Effective mass along ∇y from the ground state's density, in a rectangular lattice with plane group p2mm

In the infinite continuum, H = −∇² + (∇²√ρ)/√ρ has ground state √ρ, where

ρ = 1 + 0.3 C₁ − 0.8 C₂ + 0.3 C₃
C₁ = cos x
C₂ = cos x cos y
C₃ = cos 2y

The coordinates are the phases of the reciprocal basis vectors, in which ∇² = ∂x² + 0.5∂y². For small k along ∇y the lowest band is φ|k|². Bound φ = m/m*, which is also a mean-field condensate's superfluid fraction at this density.

Bounds are rounded outwards (lower ones down, upper ones up). Percentages come from the printed numbers.

For periodic u, the state √ρ exp(iκ(y + u)) has energy κ²J, where J = ⟨ρ|∇(y + u)|²⟩ is a mean over the cell. The best u is exact to order κ², so φ = min J/0.5. Subdivision and a term-by-term estimate prove 0.13 ≤ ρ ≤ 2.4, so φ ≥ 0.13. By Cauchy–Schwarz, any conserved current also gives a lower bound. A uniform one gives φ ≥ 1/⟨1/ρ⟩ ≥ 0.69, and straight streamlines (Leggett) the mean of each line's harmonic mean, φ ≥ 0.82. At fixed y, ρ averages to 1 + 0.3 cos 2y, so the best u(y) gives the harmonic mean of that, φ ≤ 0.954.

Any u has a residual r = ∇·ρ∇(y + u), and correcting it would lower J by exactly ⟨r (−∇·ρ∇)⁻¹ r⟩. Replacing ρ there by its extremes puts the minimum between J − R/0.13 and J − R/2.4, where R = ⟨r (−∇²)⁻¹ r⟩. These eight waves are needed, with −∇²f = tf:

wave | t | mean square
f₁ = cos x sin y | 1.5 | 1/4
f₂ = sin 2y | 2 | 1/2
f₃ = sin y | 0.5 | 1/2
f₄ = cos x sin 2y | 3 | 1/4
f₅ = cos 2x sin y | 4.5 | 1/4
f₆ = cos x sin 3y | 5.5 | 1/4
f₇ = cos 2x sin 2y | 6 | 1/4
f₈ = sin 4y | 8 | 1/2

∇y·∇C₁ = 0, ∇y·∇C₂ = −0.5 f₁ and ∇y·∇C₃ = −f₂. So u = 0 has r = 0.4 f₁ − 0.3 f₂ and R = 0.4²×(1/4)/1.5 + 0.3²×(1/2)/2 ≈ 0.04917, giving 0.243 ≤ φ ≤ 0.960, which gains nothing from below. Next vary u in f₁ and f₂.

−∇·(C₁∇f₁) = (1/4) f₃ + (5/4) f₅
−∇·(C₂∇f₁) = (1/4) f₂ + (3/4) f₇
−∇·(C₃∇f₁) = −(1/4) f₁ + (5/4) f₆
−∇·(C₁∇f₂) = 2 f₄
−∇·(C₂∇f₂) = (1/2) f₁ + (3/2) f₆
−∇·(C₃∇f₂) = 2 f₈

With coefficients c₁ and c₂, J = 0.5 − 0.2 c₁ + 0.3 c₂ + 0.35625 c₁² − 0.2 c₁c₂ + c₂². Near its minimum, u = 0.25 f₁ − 0.13 f₂ has J ≈ 0.4567 and
r = −0.00825 f₁ + 0.01 f₂ − 0.01875 f₃ + 0.078 f₄ − 0.09375 f₅ − 0.24975 f₆ + 0.15 f₇ + 0.078 f₈.
Then R ≈ 0.00554 (its largest parts being 51% from f₆, 17% from f₇ and 9.2% from f₄), so 0.828 ≤ φ ≤ 0.909. The best u has the symmetry of ∇y·∇ρ, and all such waves up to a cutoff give:

symmetrized waves in u | J/0.5 ≤ | φ ≥ | φ ≤ | width/(1 − φ) | time
3 with t ≤ 2 | 0.913 | 0.838 | 0.909 | 72% | 0.9 ms
7 with t ≤ 5.5 | 0.905 | 0.890 | 0.904 | 14% | 3 ms
17 with t ≤ 13.5 | 0.9023 | 0.9006 | 0.9022 | 1.6% | 1 ms
38 with t ≤ 33 | 0.901939 | 0.901845 | 0.901934 | 0.091% | 4 ms
84 with t ≤ 73.5 | 0.9019193 | 0.9019178 | 0.9019192 | 0.0014% | 2 ms

So 1.1087467 ≤ m*/m ≤ 1.1087485. Second order in ρ − 1 gives 1 − 0.04917/0.5, which is provably too low, by about 0.26% of 1 − φ. Along ∇x, φ lies in [0.8152, 0.8153], so that direction is heavier.

Changing the modulation gives:

ρ | second order | certified φ
1 + 0.15 C₁ − 0.4 C₂ + 0.15 C₃ | 0.9754 | [0.9762, 0.9763]
1 − 0.15 C₁ + 0.4 C₂ − 0.15 C₃ | 0.9754 | [0.9722, 0.9723]
1 − 0.8 C₂ + 0.3 C₃ | 0.9017 | [0.9058, 0.9059]
1 + 0.3 C₁ + 0.3 C₃ | 0.9550 | [0.9522, 0.9523]